Which operators carry a lower bound: 6 electrons in 5 orbitals of disulfane with its S1–S2 bond stretched to 2.95 Å

Disulfane (H₂S₂, SMILES SS, with its heavy atoms numbered from the left), with its S1–S2 bond stretched from 2.04 to 2.95 Å. Bond lengths in Å: S1–H3 1.34. We keep 6 electrons in 5 atom-centred combinations of RHF/cc-pVDZ orbitals, and freeze the other 28. They are 1 = s(S1), 2 = sp(S1→H3), 3 = s(H3), 4 = p(S1→S2), 5 = p(S2→S1).

Let a_p and b_p remove an up and a down electron from orbital p, and E_pq = a_p†a_q + b_p†b_q. Then H = Σ h_pq E_pq + ½ Σ (pq|rs) (E_pq E_rs − δ_qr E_ps) is defined by these rounded integrals, with h_pq = h_qp and (pq|rs) = (qp|rs) = (rs|pq). Any others are set to zero. That can drop small repulsion integrals, apart from their mean field, which we add to h. With that and the rounding, this H is only a model of the active space. Energies are in millihartree.
h11 = −2646, h22 = −2476, h33 = −2040, h44 = −2296, h55 = −1437, h12 = −238, h13 = −93, h14 = −94, h15 = −36, h23 = −362, h24 = −42, h25 = −5, h34 = −9, h35 = −5, h45 = −65
(11|11) = 567, (11|22) = 461, (11|33) = 288, (11|44) = 461, (11|55) = 191, (22|22) = 602, (22|33) = 434, (22|44) = 460, (22|55) = 193, (33|33) = 787, (33|44) = 316, (33|55) = 165, (44|44) = 483, (44|55) = 225, (55|55) = 483
(12|12) = 57, (13|13) = 9, (14|14) = 85, (23|23) = 18, (24|24) = 43, (34|34) = 4, (45|45) = 5
(11|12) = −28, (11|13) = 22, (11|14) = −11, (11|15) = 4, (11|23) = −16, (11|24) = −14, (11|34) = 4, (11|45) = −7, (22|12) = 62, (22|13) = −3, (22|15) = 3, (22|23) = 29, (22|24) = 7, (22|25) = −3, (22|45) = −4, (33|12) = 54, (33|13) = −44, (33|14) = −7, (33|23) = 36, (33|24) = 4, (33|34) = −7, (33|35) = −5, (44|12) = 21, (44|13) = 5, (44|14) = 29, (44|15) = 4, (44|24) = 12, (44|45) = 3, (55|14) = 35, (55|15) = −7, (55|24) = 12, (55|34) = 4, (55|45) = 3
(12|13) = −16, (12|14) = −12, (12|23) = 16, (12|34) = −3, (13|14) = 3, (13|23) = −4, (14|15) = −5, (14|23) = −3, (14|24) = 27, (14|45) = 9, (24|45) = 4

E₀ is the lowest energy of this finite-basis H for 6 electrons with total spin 0. ⟨H⟩ is linear in the moments γ_pq = ⟨E_pq⟩ and Γ(pq|rs) = ⟨E_pq E_rs⟩ − δ_qr γ_ps, the spin-free one- and two-electron reduced density matrices (RDMs). As H is real, we can take the state to be real, with γ_pq = γ_qp and Γ(pq|rs) = Γ(rs|pq) = Γ(qp|sr). Minimizing ⟨H⟩ over all values of the moments that meet a chosen set of necessary conditions is a semidefinite program, and gives a lower bound (the variational 2-RDM method, or bootstrap).

Our operators are the excitations E_pq, the triplet excitations M_pq = √6 b_p†a_q, the singlet pairs S_pq = b_q a_p + b_p a_q, the triplet pairs T_pq = √6 a_q a_p, the hole pairs S† and T†, and c_p = √2 a_p and c†. The square roots only clear fractions. Averaging a state over all directions of its spin leaves γ and Γ unchanged, so we always do so, for trial states too. Then γ and Γ determine the averages of our operators' products. Normal ordering gives
⟨M_pq†M_rs⟩ = 3δ_pr γ_qs − Γ(qp|rs) − 2Γ(qs|rp)
⟨S_pq†S_rs⟩ = Γ(pr|qs) + Γ(ps|qr)
For holes, add 2δ_pq w_rs + 2δ_rs w_pq − δ_ps w_rq − δ_rq w_ps to each Γ(pq|rs), where w = δ − γ.

The N-representability conditions that we impose are:
- Sum rules, two for the number of electrons and one for the total spin: R = Σ γ_pp − 6, R_pq = Σ_r Γ(pq|rr) − 5γ_pq and V_pq = Σ_r Γ(pr|rq) + γ_pq are zero.
- Box bounds: 0 ≤ γ_pp ≤ 2, 0 ≤ Γ(pp|qq) ≤ 4, and any other γ is within ±1 and Γ within ±2.
- ⟨A†A⟩ ≥ 0 for each single operator A above.
- The square O†O has ⟨O†O⟩ ≥ 0 for every real combination O of the operators in a chosen basis, so that their moment matrix ⟨A†B⟩ is positive semidefinite. It has a block for each type of operator, and the constant 1 counts as type E. Complete blocks give the P (S, T), Q (S†, T†) and G (E, M) conditions.

This H is small enough to diagonalize, so we do that first. To make a trial state, we take the main kets of the exact lowest state, and optimize and round their amplitudes. This trial state, which we don't normalize, gives an upper bound. In its kets, pq creates the singlet pair a_p†b_q† + a_q†b_p†, and pp creates a_p†b_p†.
ψ = 100|11 23 45⟩ + 89|11 22 45⟩ + 72|11 33 45⟩ + 44|11 22 55⟩ + 44|11 23 55⟩ + 43|11 23 44⟩ + 37|11 22 44⟩ + 34|11 33 44⟩ + 29|11 33 55⟩ − 8|15 23 44⟩ − 7|15 22 44⟩ − 6|15 33 44⟩ − 5|11 22 35⟩ + 5|11 24 35⟩ − 5|22 33 45⟩ − 5|22 44 55⟩ − 5|23 44 55⟩ − 4|13 22 45⟩ + 3|11 25 33⟩ − 3|12 33 45⟩ − 3|14 22 55⟩ − 3|14 23 55⟩ − 3|33 44 55⟩ − 2|11 22 34⟩ − 2|13 22 44⟩ − 2|13 22 55⟩ − 2|14 33 55⟩ − 2|22 33 44⟩ − 2|22 33 55⟩ − |12 33 55⟩ + |14 22 35⟩ − |14 25 33⟩ + |22 35 44⟩
Its energy is U ≈ −9185.645, and its correlation energy, counted from the determinant of its most occupied natural orbitals, is 69. The orbitals hold 1.99, 1.09, 0.91, 1.00 and 1.01 electrons. By the gap we mean U minus the lower bound, and by a gain or loss a rise or fall of the lower bound. We also use E₀ to judge our progress and decide when to stop.

We start with all 111 operators in the basis. The bound is then −9187.645, and the gap is 2.000. Adding the T1 and T2 conditions as well, ⟨O†O + OO†⟩ ≥ 0 for every cubic O, would leave 0.262. The question is which of our operators the bound needs, if we let the gap grow to a limit of about 18. Choices are made before rounding, and ties or very near ties are broken arbitrarily. Gains, losses and computed bounds follow from the rounded gaps, so a very small gain or loss shows as zero. Moments, matrix entries, weights and other diagnostics are each rounded from unrounded values, so they can disagree in the last digits, or show as zero when small. Numbers are computed in floating point unless they are called proved. Proved bounds are rounded outwards, and the windows between them come from the printed numbers, as do percentages. By the minimizer we mean the optimal moments, taken near their analytic centre if they aren't unique.

Leaving aside the smallest blocks:
block | operators | gap without it | gap with no other block
E | 26 | 24.36 | 61.0
M | 25 | 3.49 | 138.6
S | 15 | 2.471 | 1791
S† | 15 | 10.59 | 926
T | 10 | 2.000 | 3188
T† | 10 | 2.140 | 2927

The dual solution is a certificate: it writes ⟨H⟩ as the bound plus nonnegative terms, such as weighted squares. A term's slack is its value in ψ, so the slacks add up to the gap and show where the bound, or ψ, falls short. In a tight certificate, an operator's square can therefore have a large weight only if the operator nearly annihilates ψ. A certificate's split into squares isn't unique, so squares that we quote in different places can come from different splits.

These are some of the certificate's main squares:
weight | operator | slack
215 | E33 + 0.49 E12 + 0.47 E23 − 0.9 + … | 0.23
159 | E22 − 0.58 E55 − 0.42 E23 + 0.38 E32 + … | 0.19
124 | M22 − 0.44 M23 + 0.4 M33 + 0.36 M55 + … | 0.29
26 | M33 + 0.81 M23 + 0.69 M55 + 0.63 M44 + … | 0.12
8.2 | M13 + 0.91 M44 + 0.69 M55 + 0.54 M12 + … | 0.08
Since E12 puts an electron into the nearly full s(S1), it nearly annihilates ψ, and its square averages to only 0.0082 there.
The operator E22 − 1.1 E23 takes an electron from the antibonding combination of sp(S1→H3) and s(H3), φ2 − 1.1φ3 (where φ_p is orbital p), which holds only 0.03 electrons. So its square averages to only 0.077 in ψ, against 1.6 for E22 alone.
The operator M22 − 1.1 M23 takes an electron from the antibonding combination of sp(S1→H3) and s(H3), φ2 − 1.1φ3, which holds only 0.03 electrons. So its square averages to only 0.075 in ψ, against 1.8 for M22 alone.

Losses from leaving out sum rules instead: the R_pp → 0.000; the other R_pq → 0.000; the spin rules → 0.300; all but R → 0.333.

We first remove the whole of blocks T, T†, c and c†, which leaves a gap of 2.141. We then try removing each operator in turn, and drop E11, M11, M14, M34, M35, M52, S13, S14, S15, S24, S25, S34, S35 and S55, which add little. That leaves a gap of 2.217. From here we remove one operator at a time. Removing an operator is like adding an infinite ε to its diagonal entry in the moment matrix. As ε grows, the bound falls at the rate Z, the operator's diagonal entry in the certificate's Gram matrix. But Z shrinks as other operators take over, at first over the range r = −Z/(dZ/dε). So Zr is a rough guide to the loss. It is usually too low, and far too low if the others can't take over fully. One extra solve gives Z and r for every operator, from the interior-point solver's Hessian on the central path at a barrier weight of gap/200. The first time, we try every removal by solving again. After that we try the four with the least Zr, five at random, and those that lost least when last tried. We take the one that loses least, and the tables show it with a random sample of the others that we tried.

Next we remove these, with the gap after each: M44 → 2.248; M25 → 2.290; M43 → 2.332; M41 → 2.395; S22 → 2.461.

With 62 operators left, the gap is 2.461. We try 9 removals, and show 6.
operator | Z | r | Zr | loss
E41 | 0.93 | 0.18 | 0.17 | 0.331
E44 | 14 | 0.0051 | 0.071 | 0.193
S12 | 0.065 | 0.55 | 0.036 | 0.037
S45 | 0.11 | 0.34 | 0.037 | 0.123
S13† | 32 | 0.0052 | 0.17 | 0.70
S15† | 22 | 0.0019 | 0.042 | 0.135
We remove S12, which takes a singlet pair from s(S1) and sp(S1→H3).

Next we remove M45, which leaves a gap of 2.558.

With 60 operators left, the gap is 2.558. We try 10 removals, and show 7.
operator | Z | r | Zr | loss
E15 | 72 | 0.0094 | 0.68 | 0.60
E23 | 72 | 0.028 | 2.0 | 3.00
M15 | 2.3 | 0.022 | 0.051 | 0.121
M51 | 0.054 | 1.3 | 0.070 | 0.103
S11 | 0.030 | 1.8 | 0.054 | 0.074
S45 | 0.15 | 0.35 | 0.053 | 0.166
S15† | 21 | 0.0025 | 0.053 | 0.256
We remove S11, which takes a singlet pair from s(S1).

Next we remove these, with the gap after each: M51 → 2.741; M53 → 2.904; S35† → 3.04; S15† → 3.14.

With 55 operators left, the gap is 3.14. We try 10 removals, and show 6.
operator | Z | r | Zr | loss
E55 | 155 | 0.028 | 4.3 | 8.21
M12 | 7.0 | 0.014 | 0.10 | 0.16
M21 | 3.0 | 0.10 | 0.30 | 0.53
M42 | 0.067 | 1.1 | 0.074 | 0.11
S45 | 0.21 | 0.29 | 0.061 | 0.17
S33† | 13 | 0.0055 | 0.072 | 0.43
We remove M42, which moves an electron from sp(S1→H3) to p(S1→S2) and flips its spin.

With 54 operators left, the gap is 3.25. We try 9 removals, and show 6.
operator | Z | r | Zr | loss
E21 | 16 | 0.053 | 0.85 | 1.30
E51 | 1.3 | 0.24 | 0.31 | 0.61
M12 | 7.1 | 0.015 | 0.11 | 0.17
M15 | 2.1 | 0.029 | 0.061 | 0.20
S45 | 0.20 | 0.31 | 0.062 | 0.16
S33† | 14 | 0.0056 | 0.078 | 0.39
We remove S45, which takes a singlet pair from p(S1→S2) and p(S2→S1).
The new minimizer has Γ(34|34) = −0.022 (0.000 in ψ; coefficient 4 in ⟨H⟩, counting every term with this moment) and Γ(24|34) = 0.010 (0.000 in ψ; coefficient 0 in ⟨H⟩). For A = S33, B = S44, C = S23 and D = S45,
⟨A†A⟩ = 2Γ(33|33) = 0.633
⟨A†B⟩ = 2Γ(34|34) = −0.044, ⟨B†B⟩ = 2Γ(44|44) = 0.362
⟨A†C⟩ = 2Γ(23|33) = 0.861, ⟨B†C⟩ = 2Γ(24|34) = 0.021, ⟨C†C⟩ = Γ(22|33) + Γ(23|32) = 1.189
⟨A†D⟩ = 2Γ(34|35) = 0.016, ⟨B†D⟩ = 2Γ(44|45) = 0.729, ⟨C†D⟩ = Γ(24|35) + Γ(25|34) = 0.046, ⟨D†D⟩ = Γ(44|55) + Γ(45|54) = 1.65
So O = A + 0.8B − 0.7C − 0.3D has ⟨O†O⟩ = −0.044, against 0.038 in ψ.

Next we remove M12, which leaves a gap of 3.56.

With 52 operators left, the gap is 3.56. We try 10 removals, and show 6.
operator | Z | r | Zr | loss
M13 | 8.9 | 0.014 | 0.12 | 0.22
M15 | 1.8 | 0.030 | 0.054 | 0.18
M21 | 2.7 | 0.083 | 0.22 | 0.46
S25† | 0.83 | 0.13 | 0.11 | 0.16
S33† | 14 | 0.0048 | 0.067 | 0.44
S44† | 22 | 0.044 | 1.0 | 22.19
We remove S25†, which puts a singlet pair into sp(S1→H3) and p(S2→S1).
The new minimizer has this moment matrix. For A = S12†, B = S13†, C = S24† and D = S25†,
⟨A†A⟩ = 2 − γ11 − γ22 + Γ(11|22) + Γ(12|21) = 0.0046
⟨A†B⟩ = −γ23 + Γ(11|23) + Γ(12|31) = −0.0006, ⟨B†B⟩ = 2 − γ11 − γ33 + Γ(11|33) + Γ(13|31) = 0.0112
⟨A†C⟩ = −γ14 + Γ(12|24) + Γ(14|22) = −0.0218, ⟨B†C⟩ = Γ(12|34) + Γ(14|32) = 0.0321, ⟨C†C⟩ = 2 − γ22 − γ44 + Γ(22|44) + Γ(24|42) = 0.374
⟨A†D⟩ = −γ15 + Γ(12|25) + Γ(15|22) = −0.0028, ⟨B†D⟩ = Γ(12|35) + Γ(15|32) = −0.0035, ⟨C†D⟩ = −γ45 + Γ(22|45) + Γ(24|52) = −0.347, ⟨D†D⟩ = 2 − γ22 − γ55 + Γ(22|55) + Γ(25|52) = 0.533
So O = A − 0.6B + 0.3C + 0.2D has ⟨O†O⟩ = −0.0022, against 0.0031 in ψ.

With 51 operators left, the gap is 3.72. We try 9 removals, and show 6.
operator | Z | r | Zr | loss
E13 | 106 | 0.037 | 3.9 | 2.22
E31 | 14 | 0.063 | 0.88 | 1.41
M13 | 7.4 | 0.014 | 0.10 | 0.16
M15 | 1.5 | 0.025 | 0.038 | 0.12
S12† | 23 | 0.0042 | 0.10 | 0.17
S33† | 13 | 0.0050 | 0.065 | 0.38
We remove M15, which moves an electron from p(S2→S1) to s(S1) and flips its spin.
The new minimizer has Γ(13|35) = 0.013 (0.003 in ψ; coefficient 0 in ⟨H⟩) and Γ(23|32) = 0.590 (0.584 in ψ; coefficient 18 in ⟨H⟩). For A = M15, B = M22 and C = M33,
⟨A†A⟩ = 3γ55 − 2Γ(11|55) − Γ(15|51) = 0.021
⟨A†B⟩ = −2Γ(12|25) − Γ(15|22) = −0.0049, ⟨B†B⟩ = 3γ22 − 3Γ(22|22) = 1.786
⟨A†C⟩ = −2Γ(13|35) − Γ(15|33) = −0.0209, ⟨B†C⟩ = −Γ(22|33) − 2Γ(23|32) = −1.7814, ⟨C†C⟩ = 3γ33 − 3Γ(33|33) = 1.794
So O = A + B + C has ⟨O†O⟩ = −0.013, against 0.027 in ψ.

With 50 operators left, the gap is 3.84. We try 11 removals, and show 8.
operator | Z | r | Zr | loss
E21 | 18 | 0.060 | 1.1 | 1.51
E35 | 15 | 0.050 | 0.75 | 3.20
E42 | 16 | 0.035 | 0.56 | 1.87
E52 | 3.3 | 0.021 | 0.069 | 0.68
M13 | 6.2 | 0.014 | 0.087 | 0.12
S12† | 25 | 0.0038 | 0.10 | 0.19
S22† | 17 | 0.012 | 0.20 | 1.62
S33† | 12 | 0.0055 | 0.066 | 0.37
We remove M13, which moves an electron from s(H3) to s(S1) and flips its spin.
The new minimizer has Γ(15|43) = −0.015 (0.000 in ψ; coefficient 0 in ⟨H⟩). For A = M13, B = M54, C = M55 and D = M21,
⟨A†A⟩ = 3γ33 − 2Γ(11|33) − Γ(13|31) = 0.019
⟨A†B⟩ = −Γ(13|45) − 2Γ(15|43) = 0.045, ⟨B†B⟩ = 3γ44 − 2Γ(44|55) − Γ(45|54) = 0.505
⟨A†C⟩ = −Γ(13|55) − 2Γ(15|53) = 0.034, ⟨B†C⟩ = 3γ45 − 3Γ(45|55) = 1.086, ⟨C†C⟩ = 3γ55 − 3Γ(55|55) = 2.49
⟨A†D⟩ = −3Γ(12|13) = −0.150, ⟨B†D⟩ = −Γ(12|54) − 2Γ(14|52) = 0.06, ⟨C†D⟩ = −Γ(12|55) − 2Γ(15|52) = −0.03, ⟨D†D⟩ = 3γ11 − 2Γ(11|22) − Γ(12|21) = 2.72
So O = A − 0.7B + 0.3C + 0.1D has ⟨O†O⟩ = −0.021, against 0.036 in ψ.

With 49 operators left, the gap is 3.96. We try 13 removals, and show 8.
operator | Z | r | Zr | loss
E24 | 10 | 0.015 | 0.15 | 2.36
E52 | 3.6 | 0.021 | 0.076 | 0.78
E53 | 5.4 | 0.013 | 0.070 | 0.81
E54 | 11 | 0.38 | 4.2 | 6.71
M24 | 0.12 | 0.92 | 0.11 | 0.18
S12† | 26 | 0.0040 | 0.10 | 0.26
S13† | 14 | 0.011 | 0.15 | 0.64
S33† | 13 | 0.0050 | 0.065 | 0.30
We remove M24, which moves an electron from p(S1→S2) to sp(S1→H3) and flips its spin.
The new minimizer has Γ(23|33) = 0.429 (0.433 in ψ; coefficient 72 in ⟨H⟩) and Γ(22|33) = 0.603 (0.598 in ψ). For A = M32, B = M33, C = M24 and D = M54,
⟨A†A⟩ = 3γ22 − 2Γ(22|33) − Γ(23|32) = 1.4689
⟨A†B⟩ = 3γ23 − 3Γ(23|33) = 1.6162, ⟨B†B⟩ = 3γ33 − 3Γ(33|33) = 1.7956
⟨A†C⟩ = −3Γ(23|24) = −0.060, ⟨B†C⟩ = −2Γ(23|34) − Γ(24|33) = 0.075, ⟨C†C⟩ = 3γ44 − 2Γ(22|44) − Γ(24|42) = 1.47
⟨A†D⟩ = −Γ(23|54) − 2Γ(24|53) = −0.088, ⟨B†D⟩ = −Γ(33|45) − 2Γ(34|53) = −0.032, ⟨C†D⟩ = −Γ(24|45) − 2Γ(25|44) = −0.04, ⟨D†D⟩ = 3γ44 − 2Γ(44|55) − Γ(45|54) = 0.51
So O = A − 0.9B + 0.1C + 0.1D has ⟨O†O⟩ = −0.0042, against 0.015 in ψ.

With 48 operators left, the gap is 4.14. We try 8 removals.
operator | Z | r | Zr | loss
E34 | 4.2 | 0.021 | 0.088 | 0.78
E53 | 8.3 | 0.014 | 0.12 | 0.86
E55 | 149 | 0.022 | 3.3 | 53.0
M31 | 2.1 | 0.15 | 0.32 | 0.54
S23 | 6.4 | 0.028 | 0.18 | 0.11
S44 | 0.41 | 0.35 | 0.14 | 0.11
S12† | 25 | 0.0037 | 0.093 | 0.21
S33† | 16 | 0.0060 | 0.10 | 0.33
We remove S23, which takes a singlet pair from sp(S1→H3) and s(H3). That makes the constant matter more: its loss rises from 1.82 to 2.55.
The new minimizer has Γ(34|34) = −0.035 (0.00 in ψ; coefficient 4 in ⟨H⟩), Γ(24|34) = 0.028 (0.000 in ψ; coefficient 0 in ⟨H⟩), Γ(33|33) = 0.314 (0.322 in ψ), Γ(22|33) = 0.603, Γ(23|32) = 0.593, Γ(23|33) = 0.4298 and Γ(44|44) = 0.18. For O = S33 − 0.7 S23 + 0.3 S44,
⟨O†O⟩ = 2Γ(33|33) + 0.49[Γ(22|33) + Γ(23|32)] + 0.18Γ(44|44) − 2.8Γ(23|33) + 1.2Γ(34|34) − 0.84Γ(24|34) = 0.628 + 0.586 + 0.032 − 1.203 − 0.042 − 0.024 = −0.023, against 0.042 in ψ.

Next we remove these, with the gap after each: S33 → 4.25; S44 → 4.25.

With 45 operators left, the gap is 4.25. We try 10 removals, and show 7.
operator | Z | r | Zr | loss
E14 | 59 | 0.0072 | 0.42 | 14.81
E41 | 0.76 | 0.20 | 0.15 | 0.35
M54 | 3.8 | 0.047 | 0.18 | 0.33
S12† | 24 | 0.0037 | 0.089 | 0.19
S22† | 18 | 0.012 | 0.22 | 1.49
S33† | 10 | 0.0073 | 0.073 | 0.35
S55† | 19 | 0.023 | 0.44 | 10.17
We remove S12†, which puts a singlet pair into s(S1) and sp(S1→H3). That makes the constant matter more: its loss rises from 2.55 to 5.45.
The new minimizer has Γ(11|24) = 0.065 (0.038 in ψ; coefficient −28 in ⟨H⟩). For A = S12†, B = S14† and C = S44†,
⟨A†A⟩ = 2 − γ11 − γ22 + Γ(11|22) + Γ(12|21) = 0.002
⟨A†B⟩ = −γ24 + Γ(11|24) + Γ(12|41) = 0.0041, ⟨B†B⟩ = 2 − γ11 − γ44 + Γ(11|44) + Γ(14|41) = 0.003
⟨A†C⟩ = 2Γ(14|24) = −0.021, ⟨B†C⟩ = −2γ14 + 2Γ(14|44) = 0.031, ⟨C†C⟩ = 4 − 4γ44 + 2Γ(44|44) = 0.36
So O = A − B + 0.1C has ⟨O†O⟩ = −0.010, against 0.0050 in ψ.

With 44 operators left, the gap is 4.44. We try 11 removals, and show 6.
operator | Z | r | Zr | loss
E22 | 172 | 0.014 | 2.4 | 16.27
E35 | 12 | 0.075 | 0.90 | 5.63
E44 | 25 | 0.012 | 0.30 | 4.38
M54 | 3.2 | 0.045 | 0.14 | 0.32
M55 | 0.73 | 0.23 | 0.17 | 0.40
S33† | 12 | 0.012 | 0.14 | 0.37
We remove M54, which moves an electron from p(S1→S2) to p(S2→S1) and flips its spin.
The new minimizer has Γ(25|43) = −0.43 (−0.36 in ψ; coefficient 0 in ⟨H⟩). For A = M23, B = M54, C = M33 and D = M55,
⟨A†A⟩ = 3γ33 − 2Γ(22|33) − Γ(23|32) = 0.94
⟨A†B⟩ = −Γ(23|45) − 2Γ(25|43) = 0.176, ⟨B†B⟩ = 3γ44 − 2Γ(44|55) − Γ(45|54) = 0.51
⟨A†C⟩ = −3Γ(23|33) = −1.29, ⟨B†C⟩ = −Γ(33|45) − 2Γ(34|53) = 0.00, ⟨C†C⟩ = 3γ33 − 3Γ(33|33) = 1.80
⟨A†D⟩ = −Γ(23|55) − 2Γ(25|53) = 0.00, ⟨B†D⟩ = 3γ45 − 3Γ(45|55) = 1.09, ⟨C†D⟩ = −Γ(33|55) − 2Γ(35|53) = 0.13, ⟨D†D⟩ = 3γ55 − 3Γ(55|55) = 2.49
So O = A − B + 0.6C + 0.4D has ⟨O†O⟩ = −0.21, against 0.058 in ψ.

With 43 operators left, the gap is 4.76. We try 10 removals, and show 5.
operator | Z | r | Zr | loss
E41 | 0.88 | 0.24 | 0.21 | 0.69
M33 | 3.0 | 0.013 | 0.039 | 0.06
M55 | 0.19 | 2.0 | 0.38 | 0.65
S33† | 11 | 0.012 | 0.13 | 0.38
S44† | 20 | 0.10 | 2.0 | 23.27
We remove M33, which flips the spin in s(H3).
The new minimizer has Γ(23|32) = 0.594 (0.584 in ψ; coefficient 18 in ⟨H⟩) and Γ(22|33) = 0.606 (0.598 in ψ). For A = M22, B = M33, C = M21 and D = M31,
⟨A†A⟩ = 3γ22 − 3Γ(22|22) = 1.7937
⟨A†B⟩ = −Γ(22|33) − 2Γ(23|32) = −1.7935, ⟨B†B⟩ = 3γ33 − 3Γ(33|33) = 1.8025
⟨A†C⟩ = 3γ12 − 3Γ(12|22) = −0.0319, ⟨B†C⟩ = −Γ(12|33) − 2Γ(13|32) = 0.0889, ⟨C†C⟩ = 3γ11 − 2Γ(11|22) − Γ(12|21) = 2.721
⟨A†D⟩ = −2Γ(12|23) − Γ(13|22) = 0.0539, ⟨B†D⟩ = 3γ13 − 3Γ(13|33) = −0.0725, ⟨C†D⟩ = −2Γ(11|23) − Γ(12|31) = −2.900, ⟨D†D⟩ = 3γ11 − 2Γ(11|33) − Γ(13|31) = 3.233
So O = A + B − 0.32C − 0.29D has ⟨O†O⟩ = −0.0042, against 0.013 in ψ.

Next we remove M21, which leaves a gap of 5.10.

With 41 operators left, the gap is 5.10. We try 11 removals, and show 6.
operator | Z | r | Zr | loss
E12 | 160 | 0.094 | 15 | 102.6
E41 | 0.91 | 0.25 | 0.23 | 0.69
E43 | 24 | 0.11 | 2.6 | 7.51
E52 | 6.7 | 0.043 | 0.29 | 1.84
S22† | 19 | 0.020 | 0.38 | 1.22
S33† | 7.8 | 0.0092 | 0.072 | 0.28
We remove S33†, which puts a singlet pair into s(H3). That makes the constant matter more: its loss rises from 11.79 to 40.1.

Next we remove M31, which leaves a gap of 5.92.

With 39 operators left, the gap is 5.92. We try 11 removals, and show 7.
operator | Z | r | Zr | loss
E41 | 0.93 | 0.25 | 0.23 | 0.68
E43 | 26 | 0.12 | 3.1 | 15.13
E54 | 11 | 0.85 | 9.4 | 15.97
E55 | 166 | 0.045 | 7.5 | 173.6
S13† | 19 | 0.013 | 0.25 | 2.19
S14† | 113 | 0.019 | 2.1 | 1.16
S34† | 11 | 0.060 | 0.66 | 0.52
We remove S34†, which puts a singlet pair into s(H3) and p(S1→S2). That makes the constant matter more: its loss rises from 42.3 to 55.8.

Next we remove these, with the gap after each: M55 → 7.14; S24† → 7.81.

With 36 operators left, the gap is 7.81. We try 11 removals, and show 9.
operator | Z | r | Zr | loss
E21 | 13 | 0.074 | 1.0 | 2.01
E51 | 1.8 | 0.30 | 0.54 | 1.04
E52 | 8.7 | 0.049 | 0.43 | 2.05
S11† | 88 | 0.12 | 11 | 14.84
S13† | 16 | 0.024 | 0.38 | 1.51
S14† | 79 | 0.013 | 1.0 | 0.58
S22† | 14 | 0.029 | 0.41 | 3.74
S23† | 4.2 | 0.033 | 0.14 | 1.12
S55† | 16 | 0.055 | 0.88 | 16.49
We remove S14†, which puts a singlet pair into s(S1) and p(S1→S2).

With 35 operators left, the gap is 8.39. We try 10 removals, and show 7.
operator | Z | r | Zr | loss
E25 | 10 | 0.12 | 1.2 | 6.06
E41 | 1.3 | 0.36 | 0.47 | 1.29
E51 | 1.9 | 0.45 | 0.86 | 1.73
E52 | 7.8 | 0.053 | 0.41 | 3.59
M23 | 23 | 0.17 | 3.9 | 10.51
S22† | 14 | 0.028 | 0.39 | 4.10
S23† | 4.3 | 0.032 | 0.14 | 1.13
We remove S23†, which puts a singlet pair into sp(S1→H3) and s(H3).

Next we remove these, with the gap after each: S13† → 10.47; E51 → 12.24; E21 → 15.11.

Every removal that we try now would take the gap past our limit, so we stop. A check of all the removals shows that the cheapest, of M32, would raise it to 26.52. We end with these 31 operators, for which the bound is −9200.76 and the gap is 15.11:
Block E: all but E11, E21 and E51
Block M: M22, M23, M32
Block S†: S11†, S22†, S44†, S45†, S55†

Losses don't add. Two operators that can stand in for each other lose more together than the sum, and two that need each other lose less. We try a random 40 of the 353 pairs that share an orbital or a block. These are the three that lose most relative to the sum, the two that lose least, and three more at random:
A | B | without A | without B | without both
1 | E14 | 304 | 150.1 | 483
E12 | E14 | 944 | 150.1 | 1078
E25 | E44 | 34.3 | 272.7 | 462
E42 | S44† | 29.5 | 24.6 | 124.0
E45 | S45† | 21.7 | 11.61 | 92.6
E54 | S45† | 40.1 | 11.61 | 97.2
S11† | S22† | 122.0 | 113.6 | 122.4
S45† | S55† | 11.61 | 16.5 | 17.3

The sum-of-squares certificate for the conditions that we chose, rounded to rational numbers and verified in exact arithmetic, proves E₀ ≥ −9200.76. These are some of its main squares:
weight | operator | slack
353 | E33 + 0.37 E23 + 0.25 E22 − 1.6 + … | 1.4
211 | E55 + 0.2 E45 − 0.19 E54 − 0.95 + … | 1.2
199 | E22 − 0.42 E23 + 0.39 E32 − 1.15 + … | 0.8
107 | E14 + 0.42 E24 + 0.37 E44 − 0.65 + … | 2.6
51 | M22 − 0.79 M23 + 0.51 M32 | 0.7
14 | S55† + 0.63 S45† + 0.46 S44† + 0.07 S22† | 0.1
The operator E23 − 0.9 E22 takes an electron from the antibonding combination of s(H3) and sp(S1→H3), φ3 − 0.9φ2, which holds only 0.03 electrons. So its square averages to only 0.065 in ψ, against 1.5 for E23 alone.

With the trial state, we have proved −9200.76 ≤ E₀ ≤ −9185.64, a window of 15.12, or 22% of ψ's correlation energy. Our earlier diagonalization gave E₀ ≈ −9185.90, so the lower bound is off by 14.86 and the upper by 0.26.